Building the Kantorovich potential of five electrons on 10 sites of a triangular lattice

A finite lattice model has five electrons, at most one per site. Along two unit vectors at 60°, the sites are A (3,0), B (4,0), C (2,1), D (3,1), E (1,3), F (2,3), G (0,4), H (1,4), J (0,5), K (1,5). The Coulomb pair energy 36/r is rounded to w = 36, 21, 18, 14, 12, 10, 10, 9, 8, 8 at squared distances r² = 1, 3, 4, 7, 9, 12, 13, 16, 19, 21. The mean occupations are ρ = A 0.25, B 0.2, C 0.3, D 0.3, E 0.7, F 0.5, G 0.95, H 0.65, J 0.65, K 0.5. A plan is a mixture of configurations (lists of occupied sites) with these means, and V is the least mean repulsion of any plan. No quantum state with these occupations has less.

The pair energies are
   B  C  D  E  F  G  H  J  K
A 36 36 36 14 14 10 10  8  8
B    21 36 12 14  9 10  8  8
C       36 21 18 14 14 10 10
D          18 21 12 14 10 10
E             36 36 36 21 18
F                21 36 18 21
G                   36 36 21
H                      36 36
J                         36

Given any potential u on the sites, call a configuration's repulsion minus its sum of u its net energy. If c is the lowest of the 252 net energies, averaging gives V ≥ c + Σ u_i ρ_i. Start from the Fermi–Amaldi potential, 4/5 of Σ_{j≠i} w_ij ρ_j, rounded: u = A 57, B 53, C 65, D 66, E 93, F 87, G 84, H 105, J 87, K 80. The lowest is BCEHJ, with c = 189 − 53 − 65 − 93 − 105 − 87 = −214, so V ≥ −214 + 417.35 = 203.35.

If every lowest configuration has at most k electrons in a set S, but ρ(S) > k, raising u on S by δ gains δ(ρ(S) − k), until a fuller configuration ties. Each step scans many sets for an S with a large gain. It lists the configurations that are lowest, then one that ties with them soonest and its present net energy. A site written twice counts double, and is raised by 2δ.
1. S = DEFGH has ρ = 3.1 but gets 2 from BCEHJ. ADEHJ has 3 there, at 203 − 57 − 66 − 93 − 105 − 87 = −205, so δ = 9. Now u = (57, 53, 65, 75, 102, 96, 93, 114, 87, 80), c = −232, V ≥ 213.25.
2. S = GJ has ρ = 1.6 but gets 1 from ADEHJ, BCEHJ, DEFGK. BCFGJ has 2 there, at 169 − 53 − 65 − 96 − 93 − 87 = −225, so δ = 7. Now u = (57, 53, 65, 75, 102, 96, 100, 114, 94, 80), c = −239, V ≥ 217.45.
3. S = EGHJK has ρ = 3.45 but gets at most 3 from ADEHJ, BCEHJ, BCFGJ, DEFGK, DFGHJ, DFGJK. DEGHK has 4 there, at 237 − 75 − 102 − 100 − 114 − 80 = −234, so δ = 5. Now u = (57, 53, 65, 75, 107, 96, 105, 119, 99, 85), c = −254, V ≥ 219.7.
4. S = CEFGHJK has ρ = 4.25 but gets at most 4 from ADEHJ, BCEHJ, DEFGK, DEGHK, DFGHJ, DFGJK. CFGHJ has 5 there, at 239 − 65 − 96 − 105 − 119 − 99 = −245, so δ = 9. Now u = (57, 53, 74, 75, 116, 105, 114, 128, 108, 94), c = −290, V ≥ 221.95.
5. S = ABG has ρ = 1.4 but gets 1 from BCEHJ, CFGHJ, CFGJK, DEFGK, DEGHK, DFGHJ, DFGJK. AEFGK has 2 there, at 199 − 57 − 116 − 105 − 114 − 94 = −287, so δ = 3. Now u = (60, 56, 74, 75, 116, 105, 117, 128, 108, 94), c = −293, V ≥ 223.15.
6. S = EGJ has ρ = 2.3 but gets 2 from AEFGK, AFGHJ, BCEHJ, CFGHJ, CFGJK, DEFGK, DEGHK, DFGHJ, DFGJK. AEFGJ has 3 there, at 214 − 60 − 116 − 105 − 117 − 108 = −292, so δ = 1. Now u = (60, 56, 74, 75, 117, 105, 118, 128, 109, 94), c = −295, V ≥ 223.45.
7. S = BG has ρ = 1.15 but gets 1 from AEFGJ, AEFGK, AFGHJ, BCEHJ, CFGHJ, CFGJK, DEFGJ, DEFGK, DEGHK, DEGJK, DFGHJ, DFGJK. BEFGJ has 2 there, at 211 − 56 − 117 − 105 − 118 − 109 = −294, so δ = 1. Now u = (60, 57, 74, 75, 117, 105, 119, 128, 109, 94), c = −296, V ≥ 223.6.
8. S = ABCEGGHJK has ρ = 5.15 but gets at most 5 from AEFGJ, AEFGK, AFGHJ, BCEHJ, BEFGJ, BEFGK, CFGHJ, CFGJK, DEFGJ, DEFGK, DEGHK, DEGJK, DFGHJ, DFGJK. AEGHK has 6 there, at 225 − 60 − 117 − 119 − 128 − 94 = −293, so δ = 3. Now u = (63, 60, 77, 75, 120, 105, 125, 131, 112, 97), c = −311, V ≥ 224.05.

The lowest configurations can now be mixed into ρ, and such a plan attains the bound:
probability | configuration | repulsion | sum of u
0.25 | CFGHJ | 18 + 14 + 14 + 10 + 21 + 36 + 18 + 36 + 36 + 36 = 239 | 550
0.15 | AEGHK | 14 + 10 + 10 + 8 + 36 + 36 + 18 + 36 + 21 + 36 = 225 | 536
0.15 | BEFGJ | 12 + 14 + 9 + 8 + 36 + 36 + 21 + 21 + 18 + 36 = 211 | 522
0.15 | DEGHK | 18 + 12 + 14 + 10 + 36 + 36 + 18 + 36 + 21 + 36 = 237 | 548
0.15 | DEGJK | 18 + 12 + 10 + 10 + 36 + 21 + 18 + 36 + 21 + 36 = 218 | 529
0.05 | AEFGK | 14 + 14 + 10 + 8 + 36 + 36 + 18 + 21 + 21 + 21 = 199 | 510
0.05 | AFGHJ | 14 + 10 + 10 + 8 + 21 + 36 + 18 + 36 + 36 + 36 = 225 | 536
0.05 | BCEHJ | 21 + 12 + 10 + 8 + 21 + 14 + 10 + 36 + 21 + 36 = 189 | 500
Hence V = 0.25·239 + 0.15·225 + 0.15·211 + 0.15·237 + 0.15·218 + 0.05·199 + 0.05·225 + 0.05·189 = 224.05, which is 36.65 below the mean field, Σ_{i<j} w_ij ρ_i ρ_j ≈ 260.7. Relative to that 36.65, the gap was 56% initially, 18% after step 2, 5.7% after step 4, 1.6% after step 6 and 1.2% after step 7.

A state with this density exceeds V by its mean net energy above c. The next configurations are BCFGJ (1 above), AEGJK (2 above), AFGJK (2 above), BCEGK (2 above), BEGJK (2 above) and BFGHJ (2 above). So any state with this density, quantum or classical, whose repulsion is at most 224.15 has at least 90% of its probability on the 14 lowest ones.